Casimir inequalities for the spin-(½, 3/2) Heisenberg sawtooth chain

Each cell n ∈ ℤ has spins aₙ and bₙ of lengths ½ and 3/2 (ħ = 1), and

H = Σₙ [2 (aₙ·bₙ + bₙ·aₙ₊₁) + 3 aₙ·aₙ₊₁].

Bound the ground-state energy per cell, e, in exact rationals by adding angular momenta.

Bounds and percentage ranges are rounded outwards (lower ends down, upper ends up), but a fraction's decimal after ≈ is rounded to the nearest. The gap and percentages come from the printed bounds.

Averaged over n, let x = ⟨aₙ·bₙ + bₙ·aₙ₊₁⟩/2 and y = ⟨aₙ·aₙ₊₁⟩, so that e = 4x + 3y. A block here is two groups of spins, with one coupling inside each and one between them. The pairs in a group of total length A add up to [A(A + 1) − Σs(s + 1)]/2, and groups of lengths A ≥ B have a scalar product in [−B(A + 1), AB]. A block's lowest level, averaged over its images under the lattice's symmetries, is a linear inequality on the means, and a linear program combines these.

Single bonds give x ≥ −5/4 and y ≥ −3/4, so e ≥ −5 − 9/4 = −29/4 = −7.25.

Blocks of three spins:
- a₂·(b₁ + b₂) ≥ −½×(3 + 1), so x ≥ −1 (the last optimum had −5/4).
- With a₁ + a₂ of length 0 or 1, 2 b₁·(a₁ + a₂) + 5 a₁·a₂ is at least 0 − 15/4 = −15/4 or −5 + 5/4 = −15/4, so 4x + 5y ≥ −15/4 (was −35/4).
Then e = (8/5)x + (3/5)(4x + 5y) ≥ −8/5 − 9/4 = −77/20 = −3.85. An optimal point is x = −1, y = 1/20. Such blocks of four, five or six gain nothing in x and y alone.

Bring in the uncoupled p = ⟨bₙ·bₙ₊₁⟩, q = ⟨aₙ·bₙ₊₁ + bₙ·aₙ₊₂⟩/2 and r = ⟨aₙ·aₙ₊₂⟩, which must cancel in the end:
- With a₁ + b₁ + b₂ of length ½, 3/2, 5/2 or 7/2, 7 a₂·(a₁ + b₁ + b₂) + a₁·b₁ + a₁·b₂ + b₁·b₂ is at least −21/4 − 15/4 = −9, −35/4 − 9/4 = −11, −49/4 + 1/4 = −12 or −63/4 + 15/4 = −12, so 15x + 7y + p + q ≥ −12.
- With a₁ + b₁ + b₂ + a₃ of length 0, 1, 2, 3 or 4, 6 a₂·(a₁ + b₁ + b₂ + a₃) + a₁·b₁ + a₁·b₂ + a₁·a₃ + b₁·b₂ + b₁·a₃ + b₂·a₃ is at least −9/2, −19/2, −21/2, −21/2 or −19/2, so 14x + 12y + p + 2q + r ≥ −21/2.
- With a₁ + b₁ of length 1 or 2, −4 b₂·(a₁ + b₁) + 3 a₁·b₁ is at least −6 − 15/4 = −39/4 or −12 + 9/4 = −39/4, so 3x − 4p − 4q ≥ −39/4.
- With a₁ + b₁ and b₂ + a₃ of lengths (1, 1), (1, 2), (2, 1) or (2, 2), −2 (a₁ + b₁)·(b₂ + a₃) + a₁·b₁ + 2 b₂·a₃ is at least −2 − 5/4 − 5/2 = −23/4, −4 − 5/4 + 3/2 = −15/4, −4 + 3/4 − 5/2 = −23/4 or −8 + 3/4 + 3/2 = −23/4, so 3x − 2p − 4q − 2r ≥ −23/4.
Then e = (3/161)(15x + 7y + p + q) + (11/46)(14x + 12y + p + 2q + r) + (3/644)(3x − 4p − 4q) + (11/92)(3x − 2p − 4q − 2r) ≥ −36/161 − 231/92 − 117/2576 − 11/16 = −319/92 ≈ −3.4674. An optimal point is x = −91/92, y = 15/92, p = 195/92, q = −39/92, r = 11/92.

All two-group blocks of up to six among seven consecutive spins (ordered a₁, b₁, a₂, …), with 9 unknowns, give e ≥ −3.4667 from 5 inequalities, a separate certificate that is not printed. The uncoupled p, q and r were picked with hindsight, by trying subsets of the means in this program's certificate.

From above, take products of blocks in which two groups at full length are coupled to their least total spin. The projection theorem gives the moments, and a bond between blocks has their product. Periods of 1, 2, 3 and 4 cells were searched.
- Single spins, repeated every cell: point a₁ up and b₁ down. Then x = −3/4 and y = 1/4, so e ≤ −9/4 = −2.25.
- Pairs, repeated every cell: couple b₁ with a₁ to total spin 1, pointing up, so that ⟨a₁·b₁⟩ = −5/4, ⟨bᶻ₁⟩ = 5/4 and ⟨aᶻ₁⟩ = −1/4. Then x = (−5/4 − 5/16)/2 = −25/32 and y = 1/16, so e ≤ −47/16 = −2.9375.
- Up to five spins, repeated every three cells: couple b₁ with a₁ + a₂ (spin 1) to total spin ½, pointing up, so that, for example, ⟨a₁·b₁⟩ = −5/4, ⟨bᶻ₁⟩ = 5/6 and ⟨aᶻ₁⟩ = −1/6; couple b₂ + b₃ (spin 3) with a₃ to total spin 5/2, pointing up, so that, for example, ⟨b₂·a₃⟩ = −1, ⟨bᶻ₂⟩ = 10/7 and ⟨aᶻ₃⟩ = −5/14. Then x = (−2×5/4 − 2×5/21 − 2×1)/6 = −209/252 and y = (1/4 + 2×5/84)/3 = 31/252, so e ≤ −743/252 ≈ −2.9484.

Numerically, locally translation-invariant density matrices on 8 spins certify e ≥ −3.4156 (2 s for the best cluster tried), and a matrix-product state of bond dimension 32 certifies e ≤ −3.4141 (0.4 s). The gap between the rational bounds −3.4667 (from all two-group blocks) and −743/252 is 0.518, about 15% of |e| ≈ 3.4141. By the numerical bounds, the rational lower bound's own error is 9 to 11% of that gap.

The matrix-product state has x = −0.9561, y = 0.1368, p = 1.9013, q = −0.3556 and r = 0.0794 (uncertified). Its excess over −319/92 is the sum of each inequality's slack times its multiplier:

inequality | slack | multiplier | product
15x + 7y + p + q ≥ −12 | 0.1618 | 3/161 | 0.0030
14x + 12y + p + 2q + r ≥ −21/2 | 0.0257 | 11/46 | 0.0061
3x − 4p − 4q ≥ −39/4 | 0.6989 | 3/644 | 0.0033
3x − 2p − 4q − 2r ≥ −23/4 | 0.3427 | 11/92 | 0.0410

These products, from the rounded means, add up to 0.0534.

With coupling J on the y bonds, e = 4x + Jy. Keep to coupled pairs. Other blocks then matter too:
- a₂·(a₁ + a₃) ≥ −½×(1 + 1), so y ≥ −1/2.

J | optimal x, y | e ≥
0 to 5 | −1, 1/20 | −4 + (1/20)J
5 to 8 | −5/16, −1/2 | −5/4 − (1/2)J